Bounding an observable with 2-RDM conditions: 10 electrons in 7 orbitals of carbon suboxide with its C2–C3–C4 angle at 135°

Carbon suboxide (C₃O₂, SMILES O=C=C=C=O, with its heavy atoms numbered from the left), with its C2–C3–C4 angle set to 135°. Bond lengths in Å: O1–C2, C4–O5 1.16; C2–C3, C3–C4 1.27. We keep 10 electrons in 7 localized RHF/6-31G orbitals, and freeze the other 24. Filled in the mean field: 1 = sp(O5), 2 = π(O1–C2), 3 = π(C4–O5), 4 = π(C2–C3–C4), 5 = σ(C2–C3–C4). Empty: 6 = π*(O1–C2–C3), 7 = π*(C3–C4–O5).

H = Σ h_pq E_pq + ½ Σ (pq|rs)(E_pq E_rs − δ_qr E_ps), where E_pq = a_p†a_q + b_p†b_q, and a and b annihilate up and down electrons. Our bounds are for this finite model, defined by these rounded integrals, with h_pq = h_qp, (pq|rs) = (qp|rs) = (rs|pq) and all others zero. Repulsion integrals under 10 were replaced by their mean field. All energies are in millihartree.
h11 = −4044, h22 = −2763, h33 = −3737, h44 = −3182, h55 = −3155, h66 = −2617, h77 = −3104, h23 = 24, h24 = −57, h26 = 155, h27 = −69, h34 = −85, h36 = 92, h37 = −205, h46 = −121, h47 = 50, h67 = 70
(11|11) = 888, (11|22) = 120, (11|33) = 650, (11|44) = 205, (11|55) = 200, (11|66) = 152, (11|77) = 412, (22|22) = 648, (22|33) = 140, (22|44) = 254, (22|55) = 241, (22|66) = 462, (22|77) = 181, (33|33) = 648, (33|44) = 254, (33|55) = 241, (33|66) = 181, (33|77) = 462, (44|44) = 454, (44|55) = 419, (44|66) = 381, (44|77) = 381, (55|55) = 471, (55|66) = 355, (55|77) = 355, (66|66) = 517, (66|77) = 260, (77|77) = 517
(13|13) = 84, (17|17) = 34, (24|24) = 15, (26|26) = 116, (34|34) = 15, (37|37) = 116, (45|45) = 21, (46|46) = 80, (47|47) = 80, (56|56) = 10, (57|57) = 10, (67|67) = 18
(11|23) = 15, (11|24) = −14, (11|26) = −18, (11|27) = 30, (11|36) = −51, (11|37) = 188, (11|46) = 24, (11|47) = −61, (11|67) = −25, (22|24) = 22, (22|26) = 131, (22|27) = −45, (22|34) = −17, (22|36) = 33, (22|37) = −23, (22|46) = −75, (22|47) = 31, (22|67) = −20, (33|24) = −17, (33|26) = −23, (33|27) = 33, (33|34) = 22, (33|36) = −45, (33|37) = 131, (33|46) = 31, (33|47) = −75, (33|67) = −20, (44|23) = −11, (44|26) = −63, (44|37) = −63, (44|46) = 48, (44|47) = 48, (44|67) = 41, (55|26) = −55, (55|37) = −55, (55|46) = 49, (55|47) = 49, (55|67) = 41, (66|24) = 36, (66|26) = −23, (66|27) = −20, (66|34) = −26, (66|36) = 31, (66|37) = −38, (66|46) = −62, (66|47) = 62, (66|67) = 11, (77|24) = −26, (77|26) = −38, (77|27) = 31, (77|34) = 36, (77|36) = −20, (77|37) = −23, (77|46) = 62, (77|47) = −62, (77|67) = 11
(13|17) = 50, (23|26) = 12, (23|37) = 12, (24|26) = −16, (24|46) = −31, (26|27) = −19, (26|47) = −12, (26|67) = −15, (27|47) = −17, (34|37) = −16, (34|47) = −31, (36|37) = −19, (36|46) = −17, (37|46) = −12, (37|67) = −15, (46|67) = 25, (47|67) = 25

We want two-sided bounds on A = E72, the one-electron density matrix element between π(O1–C2) and π*(C3–C4–O5), in the lowest singlet. Which conditions matter for it? The variational 2-RDM (two-electron reduced density matrix) lower bound, or bootstrap, is a semidefinite program. Its unknowns are the one- and two-body moments (expectation values), and it minimizes ⟨H⟩ under conditions that the true state meets. The moments that it finds, the minimizer, need not be those of any state. They can be taken real, and averaged over spin rotations and the changes of orbitals' signs that leave H unchanged. We start with the sum rules ⟨N⟩ = 10, ⟨E_pq N⟩ = 10⟨E_pq⟩ and ⟨S²⟩ = 0, and with ⟨O†O⟩ ≥ 0 for every O that removes two electrons (the P condition), adds two (Q) or moves one (G). To bound A, we minimize ⟨A⟩ or ⟨−A⟩ instead, with the ceiling ⟨H⟩ ≤ −20067.14, which is just above the energy of CISD (up to two electrons moved from 2222200). We build several such CI states with the help of the exact eigenvector, and pick one with a small error. At each step we try further conditions, going on to larger ones, up to a limit, if none gains much. We shortlist them by their results, and from that list keep the cheapest that narrows the range at least half as much as the best. Tables also give the gain in the energy bound.

For orbital 1, say, α1 = a1†a1, β1 = b1†b1, α1′ = 1 − α1, n1 = E11, m1 = 2 − n1, S1 is its spin, and z1 and d1 project on zero and double occupation. A configuration lists the number of electrons in each orbital. We compare with a trial state, here the lowest singlet eigenvector, at −20068.031. Its main configurations, with their weights rounded down, are 2222200 95.6%, 2202202 1.0%, 2022220 0.99%, 2220220 0.54%, 2220202 0.54%, 2202211 0.16%. Numbers are computed in floating point unless they are called proved. Proved bounds are rounded outwards. Unproved energies and gains can be off by 1 in their last digit, as we round them so that they add up. Working uses the printed numbers, an expectation value given without working uses the unrounded moments, and a 0 may be a small number rounded.

The trial state has ⟨A⟩ = 0.0275. Adding λA to H, made Hermitian, would change its energy by λ⟨A⟩ − ½χλ² to second order, with χ = 1.64 per hartree. So actual states with a small extra energy g can shift ⟨A⟩ by about √(2χg). P, Q and G bound the energy by −20072.117, which is g = 4.977 below the ceiling, and that suggests a range of ±0.1278. Diagonalizing H + λA for all λ shows that actual singlet states within that g shift it by −0.1295 and +0.1251 at most.

Step 1. The range is −0.1028 to 0.1554, a width of 0.2582. We always look at the end that is further from the trial state's value. Here that is the lower end, the minimizer of ⟨A⟩. We show a few of the moments, rounded, in units of 10⁻⁴. We mostly pick ones that differ a lot from the trial state's, or that A or a test below depends on.
moment | meaning | trial state | minimizer
m3m4 | holes in π(C4–O5) times holes in π(C2–C3–C4) | 24 | 177
m4n6 | holes in π(C2–C3–C4) times electrons in π*(O1–C2–C3) | 276 | 474
n6n7 | electrons in π*(O1–C2–C3) times electrons in π*(C3–C4–O5) | 58 | 372
E64 | an electron from π(C2–C3–C4) to π*(O1–C2–C3) | −263 | −322
E72 | an electron from π(O1–C2) to π*(C3–C4–O5) | 275 | −1028
E64n7 | an electron from π(C2–C3–C4) to π*(O1–C2–C3), times electrons in π*(C3–C4–O5) | −36 | −111
E23E73 | electrons from π(C4–O5) to π(O1–C2) and from π(C4–O5) to π*(C3–C4–O5) | 39 | −109
Against the trial state, the minimizer changes the terms of H that move no electrons by +7.94. Among the others, it saves most on moving an electron from π(C2–C3–C4) to π*(O1–C2–C3) (−2.10), then a pair from π(C4–O5) to π*(C3–C4–O5) (−1.82), then a pair from π(C2–C3–C4) to π*(O1–C2–C3) (−1.49).
With K = n6 + n7 electrons excited, ⟨K(K − 1)⟩/⟨K⟩ would be 1 for double excitations alone. It is 0.98 in the trial state and 1.57 in the minimizer, whose excitations come in larger bunches.

In the first two steps we search separately for broken equations ⟨[H, E_pq]⟩ = 0, and may reserve a numbered test for one of them, even if other kinds of test promise more. To find the other numbered tests, we scan thousands of simple inequalities at the minimizer, and pick a few that it breaks, favouring short ones with a large estimated gain.

(1) An eigenstate's energy doesn't change to first order when π(O1–C2) is rotated into π*(C3–C4–O5), so ⟨[H, E72]⟩ = 0. We write out the commutator's largest terms, with the moments as plain numbers, and add the others last.
⟨[H, E72]⟩ = ⟨677 E72 − 169 E62E72 − 93 E72E74 − 15 E62² + 137 E72E64 + 76 E72² − 12 E73² + …⟩ = 677(−0.1028) − 169(0.0346) − 93(0.0366) − 15(−0.2017) + 137(0.0197) + 76(0.0341) − 12(−0.2153) + (−2.65) ≈ −70.6, which is impossible.

Erdahl's T1 condition is ⟨O†O + OO†⟩ ≥ 0 for any sum O of products of three annihilators. The three-body terms cancel.
(2) This tests the amplitude for moving a pair from π(O1–C2) to π*(O1–C2–C3) with the T1 operators u = a4a6b6, v = a4a7b7 and w = a2b2a4, writing (u,v) for ⟨u†v + vu†⟩.
(u,u) = ⟨α4α6β6 + α4′α6′β6′⟩ = ⟨½ m4 + d6 − ½ m4n6⟩ = ½(313) + 196 − ½(474) = 115.5
(v,v) = ⟨α4α7β7 + α4′α7′β7′⟩ = ⟨½ m4 + d7 − ½ m4n7⟩ = ½(313) + 201 − ½(453) = 131
(w,w) = ⟨α2β2α4 + α2′β2′α4′⟩ = ⟨1 − m2 − ½ m4 + z2 + ½ m2m4⟩ = 10000 − 317 − ½(313) + 118 + ½(149) = 9719
(u,v) = ⟨a7†b7†b6a6⟩ = ⟨½ E76²⟩ = ½(95) = 47.5
(u,w) = ⟨a6†b6†b2a2⟩ = ⟨½ E62²⟩ = ½(−2017) = −1008.5
(v,w) = ⟨a7†b7†b2a2⟩ = ⟨½ E72²⟩ = ½(341) = 170.5
For O = 9u − 4v + w, (O,O) = 81(115.5) + 16(131) + 9719 − 72(47.5) + 18(−1008.5) − 8(170.5) = −1766.5, which is impossible. The trial state gives 3499.

T2 is like T1, but for products of a creator followed by two annihilators.
(3) This tests the amplitude for moving an electron from π(C2–C3–C4) to π*(O1–C2–C3) with the T2 operators u = b4†a4a7, v = b6†a6a7 and w = b6†a4a7.
(u,u) = ⟨α4β4′α7 + α4′β4α7′⟩ = ⟨½ m4 − z4 + ⅔ S4·S7⟩ = ½(313) − 142 + ⅔(1) ≈ 15.2
(v,v) = ⟨α6β6′α7 + α6′β6α7′⟩ = ⟨½ n6 − d6 + ⅔ S6·S7⟩ = ½(461) − 196 + ⅔(−28) ≈ 15.8
(w,w) = ⟨α4β6′α7 + α4′β6α7′⟩ = ⟨½ n7 + ¼ m4n6 − ¼ m4n7 − ¼ n6n7 + ⅓ S4·S6 + ⅓ S4·S7 + ⅓ S6·S7⟩ = ½(521) + ¼(474) − ¼(453) − ¼(372) + ⅓(−7) + ⅓(1) + ⅓(−28) ≈ 161
(u,v) = ⟨−a4†b6†b4a6⟩ = ⟨⅔ S4·S6⟩ = ⅔(−7) ≈ −4.7
(u,w) = ⟨b6†b4α4′ − b6†b4α7⟩ = ⟨½ E64m4 − ⅓ E64n7 − ⅙ E74E67⟩ = ½(42) − ⅓(−111) − ⅙(24) = 54
(v,w) = ⟨−a6†a4β6 + a6†a4α7⟩ = ⟨−½ E64n6 + ⅙ E64n7 − ⅙ E74E67⟩ = −½(67) + ⅙(−111) − ⅙(24) = −56
For O = 2u − 2v − w, (O,O) = 4(15.2) + 4(15.8) + 161 − 8(−4.7) − 4(54) + 4(−56) ≈ −117, which is impossible. The trial state gives 194.

T2′ extends T2 by letting each of its two squares add its own single annihilators, on any of the same orbitals, to O. Braces limit O to some orbitals. Three sets in braces give the orbitals for each of O's three factors. Doublet or quartet limits O to that spin. The Brillouin conditions are ⟨[H, E_pq]⟩ = 0, which holds in any eigenstate.
A condition's cost is its number of Lagrange multipliers: one for an equation or inequality, and r(r + 1)/2 for each spin block with r rows, which makes 3724 for P, Q and G.
To search for good orbitals for a type of condition, we estimate the gains of many choices for the end that we look at, solve with up to three of the most promising, and list the best for that end. Other candidates may just take the orbitals of a numbered test. In all we solve with 16 conditions, and list 10.
condition | cost | energy gain | least ⟨A⟩ | greatest ⟨A⟩ | width
(3) alone | 1 | 0.043 | −0.1014 | 0.1554 | 0.2568
(1) alone | 1 | 0.000 | −0.0350 | 0.0845 | 0.1195
(2) with any coefficients | 6 | 0.062 | −0.1013 | 0.1553 | 0.2566
Brillouin conditions | 21 | 0.000 | −0.0291 | 0.0758 | 0.1049
T2 on {4,6}†{7}{4,6} | 46 | 0.074 | −0.1013 | 0.1554 | 0.2567
T1 on {4}{2,6,7}{2,6,7} | 51 | 0.512 | −0.0948 | 0.1510 | 0.2458
T2′ on {4}†{4}{4,6,7} | 69 | 0.015 | −0.1016 | 0.1554 | 0.2570
quartet T2 on {2,4,6,7}†{4,7}{6,7} | 78 | 1.033 | −0.0893 | 0.1432 | 0.2325
T1 on {2,4,6,7} | 220 | 1.321 | −0.0828 | 0.1386 | 0.2214
T2 on {2,3,4,6,7}†{4}{6,7} | 265 | 0.434 | −0.0944 | 0.1510 | 0.2454
The Brillouin conditions close 0% of the energy gap, but 59% of the range. We keep (1) alone.

Step 2. We look at the lower end, the minimizer of ⟨A⟩.
moment | meaning | trial state | minimizer
m2m4 | holes in π(O1–C2) times holes in π(C2–C3–C4) | 23 | 188
n6n7 | electrons in π*(O1–C2–C3) times electrons in π*(C3–C4–O5) | 58 | 437
E72 | an electron from π(O1–C2) to π*(C3–C4–O5) | 275 | −350
E64² | a pair from π(C2–C3–C4) to π*(O1–C2–C3) | −1473 | −1752
E73² | a pair from π(C4–O5) to π*(C3–C4–O5) | −1996 | −2229
⟨K(K − 1)⟩/⟨K⟩ is 1.76, against 0.98 in the trial state.

We can ask that a few orbitals have a positive reduced density matrix, with only the electron numbers and spins that the other orbitals can complete. Its higher moments are new unknowns, shared with any other condition on those orbitals. A triangle inequality says that the probabilities of an occupation pattern on three spin orbitals and of its opposite have a nonnegative sum.
We solve with 11 conditions, and list 6.
condition | cost | energy gain | least ⟨A⟩ | greatest ⟨A⟩ | width
Brillouin conditions | 21 | 0.000 | −0.0291 | 0.0758 | 0.1049
T1 on {3,4,7} | 37 | 0.305 | −0.0314 | 0.0845 | 0.1159
density matrix of {4,6,7} | 91 | 1.603 | −0.0181 | 0.0761 | 0.0942
T2 on {2,4,6}†{4,6}{6,7} | 276 | 0.788 | −0.0293 | 0.0817 | 0.1110
T1 on {4,6,7}{4,6,7}{2,3,6,7} | 379 | 2.077 | −0.0172 | 0.0732 | 0.0904
all triangle inequalities | 728 | 0.001 | −0.0350 | 0.0845 | 0.1195
The Brillouin conditions close 0% of the energy gap, and 12% of the range. We keep the Brillouin conditions.

Step 3. We look at the lower end, the minimizer of ⟨A⟩.
moment | meaning | trial state | minimizer
z4 | π(C2–C3–C4) empty | 114 | 148
m2m4 | holes in π(O1–C2) times holes in π(C2–C3–C4) | 23 | 202
n6n7 | electrons in π*(O1–C2–C3) times electrons in π*(C3–C4–O5) | 58 | 457
E72 | an electron from π(O1–C2) to π*(C3–C4–O5) | 275 | −291
E73² | a pair from π(C4–O5) to π*(C3–C4–O5) | −1996 | −2323
⟨K(K − 1)⟩/⟨K⟩ is 1.82, against 0.98 in the trial state.

(4) This tests the amplitude for moving an electron from π(C2–C3–C4) to π*(C3–C4–O5) with the T2 operators u = b4†a4a6, v = b7†a4a6 and w = b7†a6a7.
(u,u) = ⟨α4β4′α6 + α4′β4α6′⟩ = ⟨½ m4 − z4 + ⅔ S4·S6⟩ = ½(322) − 148 + ⅔(−8) ≈ 7.7
(v,v) = ⟨α4α6β7′ + α4′α6′β7⟩ = ⟨½ n6 − ¼ m4n6 + ¼ m4n7 − ¼ n6n7 + ⅓ S4·S6 + ⅓ S4·S7 + ⅓ S6·S7⟩ = ½(447) − ¼(522) + ¼(483) − ¼(457) + ⅓(−8) + ⅓(4) + ⅓(−20) = 91.5
(w,w) = ⟨α6α7β7′ + α6′α7′β7⟩ = ⟨½ n7 − d7 + ⅔ S6·S7⟩ = ½(505) − 214 + ⅔(−20) ≈ 25.2
(u,v) = ⟨b7†b4α4′ − b7†b4α6⟩ = ⟨½ E74m4 − ⅓ E74n6 − ⅙ E64E76⟩ = ½(14) − ⅓(−112) − ⅙(5) = 43.5
(u,w) = ⟨a4†b7†b4a7⟩ = ⟨−⅔ S4·S7⟩ = −⅔(4) ≈ −2.7
(v,w) = ⟨−a7†a4α6 + a7†a4β7⟩ = ⟨½ E74n7 − ⅙ E74n6 + ⅙ E64E76⟩ = ½(43) − ⅙(−112) + ⅙(5) = 41
For O = 2u − v + w, (O,O) = 4(7.7) + 91.5 + 25.2 − 4(43.5) + 4(−2.7) − 2(41) ≈ −119, which is impossible. The trial state gives 175.

We solve with 9 conditions, and list 5.
condition | cost | energy gain | least ⟨A⟩ | greatest ⟨A⟩ | width
(4) for every choice of orbitals | 210 | 0.028 | −0.0276 | 0.0758 | 0.1034
density matrices of {2,4,7}, {3,4,6} and {4,6,7} | 273 | 1.779 | −0.0123 | 0.0689 | 0.0812
quartet T2 on {2,4,6,7} | 300 | 1.855 | −0.0132 | 0.0661 | 0.0793
T2 on {4,6,7} | 423 | 0.677 | −0.0230 | 0.0743 | 0.0973
doublet T1 on {2,4,7}{4,6,7}{2,3,6,7} | 595 | 2.714 | −0.0057 | 0.0600 | 0.0657
We keep the density matrices of {2,4,7}, {3,4,6} and {4,6,7}.

Step 4. We look at the upper end, the minimizer of ⟨−A⟩.
moment | meaning | trial state | minimizer
m2 | holes in π(O1–C2) | 269 | 492
n7 | electrons in π*(C3–C4–O5) | 419 | 637
E72 | an electron from π(O1–C2) to π*(C3–C4–O5) | 275 | 689
E76 | an electron from π*(O1–C2–C3) to π*(C3–C4–O5) | −180 | −309
E74² | a pair from π(C2–C3–C4) to π*(C3–C4–O5) | −1470 | −1812
⟨K(K − 1)⟩/⟨K⟩ is 1.16, against 0.98 in the trial state.

We solve with 8 conditions, and list 4.
condition | cost | energy gain | least ⟨A⟩ | greatest ⟨A⟩ | width
T2 on {2,6,7}†{7}{2,4,6} | 216 | 0.022 | −0.0121 | 0.0681 | 0.0802
density matrices of {1,5,6}, {2,4,6} and {2,6,7} | 273 | 0.316 | −0.0087 | 0.0646 | 0.0733
quartet T2 on {2,4,6,7} | 300 | 0.511 | −0.0093 | 0.0639 | 0.0732
quartet T2 on {2,4,6,7}†{2,4,6,7}{3,4,6,7} | 820 | 1.405 | −0.0013 | 0.0562 | 0.0575
We keep quartet T2 on {2,4,6,7}†{2,4,6,7}{3,4,6,7}.

Step 5. We look at the lower end, the minimizer of ⟨A⟩.
moment | meaning | trial state | minimizer
m2 | holes in π(O1–C2) | 269 | 216
n6n7 | electrons in π*(O1–C2–C3) times electrons in π*(C3–C4–O5) | 58 | 107
E72 | an electron from π(O1–C2) to π*(C3–C4–O5) | 275 | −13
E64² | a pair from π(C2–C3–C4) to π*(O1–C2–C3) | −1473 | −1531
E73² | a pair from π(C4–O5) to π*(C3–C4–O5) | −1996 | −2152

We solve with 15 conditions, and list 10. From a long list like this one we also drop some at random, but never the best of all for that end.
condition | cost | energy gain | least ⟨A⟩ | greatest ⟨A⟩ | width
T1 on {2,4}{2,4,6}{2,3,6,7} | 328 | 0.149 | 0.0000 | 0.0546 | 0.0546
density matrices of {1,4,5}, {1,5,6}, {1,5,7} and {3,6,7} | 364 | 0.056 | −0.0010 | 0.0560 | 0.0570
density matrix of {3,4,6,7} | 507 | 0.411 | 0.0021 | 0.0516 | 0.0495
quartet T1 | 630 | 0.000 | −0.0013 | 0.0562 | 0.0575
all triangle inequalities | 728 | 0.003 | −0.0013 | 0.0562 | 0.0575
density matrices of {2,4,6,7} and {3,4,6,7} | 1014 | 0.728 | 0.0052 | 0.0483 | 0.0431
T1 on {1,2,3,4,6,7} | 2695 | 0.436 | 0.0027 | 0.0517 | 0.0490
T1 on {2,3,4,5,6,7} | 2695 | 0.443 | 0.0027 | 0.0515 | 0.0488
all of T1 | 6958 | 0.570 | 0.0041 | 0.0505 | 0.0464
T2′ on {2,3,4,6,7}†{3,6,7}{2,3,4,6} | 7140 | 0.508 | 0.0032 | 0.0510 | 0.0478
We keep the density matrix of {3,4,6,7}.

For comparison, we add whole conditions to P, Q and G in place of ours.
condition | cost | energy gap | width | width with the Brillouin conditions too
all of T1 | 6958 | 0.796 | 0.1481 | 0.0546
all of T2′ | 74781 | 0.021 | 0.1092 | 0.0394

For the conditions that we kept, the Lagrange multipliers write A and −A as constants plus terms with nonnegative expectation values (sum-of-squares certificates, too long to print). Rounding them and the trial state, checking in exact arithmetic and rounding the result outwards proves 0.0020 ≤ ⟨A⟩ ≤ 0.0517.